Quantum Max Cut on a 3-regular bipartite graph with 12 vertices and 18 edges

On 12 qubits, hᵢⱼ = (1 − SWAPᵢⱼ)/2 projects on a singlet. Bound the top eigenvalue λ of Σ hᵢⱼ over the 18 edges 1–2, 1–6, 1–10, 2–3, 2–11, 3–4, 3–8, 4–5, 4–7, 5–6, 5–12, 6–7, 7–8, 8–9, 9–10, 9–12, 10–11, 11–12.

Bounds are rounded outwards (lower ones down, upper ones up). Percentages come from the printed bounds, and the share of λ that the matching achieves is rounded down.

Any state's score bounds λ from below. A maximum cut, {1,3,5,7,9,11} | {2,4,6,8,10,12}, takes every edge, and scores 18/2 as a product state. Singlets on the matching 1–6, 2–11, 3–8, 4–7, 5–12, 9–10 leave 1/4 on the other edges, and score 6 + 12/4 = 9.

From above, a star of d edges has Σh ≤ (d+1)/2, so the positive parts of 2⟨h⟩ − 1 form a fractional matching. Its dual, yᵢ + yⱼ ≥ 1 with y = 1 on {1,3,5,7,9,11} (0 elsewhere), gives λ ≤ (18 + 6)/2 = 12.

Squares of Hermitian operators are nonnegative, and expand by h² = h and {hᵢⱼ, hᵢₖ} = (hᵢⱼ + hᵢₖ − hⱼₖ)/2. Images are under the 8 symmetries generated by (1 2)(3 6)(4 7)(5 8)(9 12)(10 11) and (1 3 9 5)(2 8 12 6)(4 10)(7 11).
  (2 − (h₁,₂ + h₁,₆ + h₁,₁₀))² = 4 − 2(h₁,₂ + h₁,₆ + h₁,₁₀) − 0.5(h₂,₆ + h₂,₁₀ + h₆,₁₀), weight 1, 8 images
  (2 − (h₁,₁₀ + h₉,₁₀ + h₁₀,₁₁))² = 4 − 2(h₁,₁₀ + h₉,₁₀ + h₁₀,₁₁) − 0.5(h₁,₉ + h₁,₁₁ + h₉,₁₁), weight 1, 4 images
The weighted sum is ≥ 0, with constant 8×4 + 4×4 = 48. Dropping non-edges, each coefficient of −h should reach 4:
  1–2, 3–8, 5–6, 9–12: 2×2 = 4
  1–6, 2–3, 5–12, 8–9: 2×2 = 4
  8 edges like 1–10: 2×2 = 4
  4–7, 10–11: 2×2 = 4
So λ ≤ 48/4 = 12.

Diagonalization certifies 11.45703 ≤ λ ≤ 11.45704. Measured from the lower end, the stars are 4.7% off and these squares 4.7%. At level k of a hierarchy, a semidefinite program finds the best sum of squares of degree-k polynomials in Paulis or swaps:
  Pauli level 1 (13 moments): λ ≤ 18.0001, 57% off
  swap level 1 (228 moments): λ ≤ 11.6332, 1.5% off
  Pauli level 2 (228 moments, 0.2 s): λ ≤ 11.5158, 0.51% off
  swap level 1 plus products of two edges (936 moments, 1 s): λ ≤ 11.45720, 0.0015% off

Uncertified ⟨h⟩ at swap level 1 (in brackets, the top eigenstate), for one edge of each symmetry class: 0.66 (0.66) on 1–2, 0.63 (0.60) on 1–6, 0.65 (0.64) on 1–10, 0.66 (0.66) on 4–7.

Total spin 6 scores 0. For each lower total spin S, the top eigenvalue, and its bound from swap level 1 with ⟨hS²⟩ = S(S+1)⟨h⟩ imposed:
  S = 5, irrep [11,1], dimension 12 − 1 = 11: 3; bound 3.051
  S = 4, irrep [10,2], dimension 66 − 12 = 54: 5.700; bound 5.982
  S = 3, irrep [9,3], dimension 220 − 66 = 154: 7.979; bound 8.310
  S = 2, irrep [8,4], dimension 495 − 220 = 275: 9.715; bound 9.972
  S = 1, irrep [7,5], dimension 792 − 495 = 297: 10.872; bound 11.080
  S = 0, irrep [6,6], dimension 924 − 792 = 132: 11.457; bound 11.634
Only S = 0 has a bound reaching λ.

By the printed squares alone, the matching achieves 9/12 ≥ 75.0% of λ.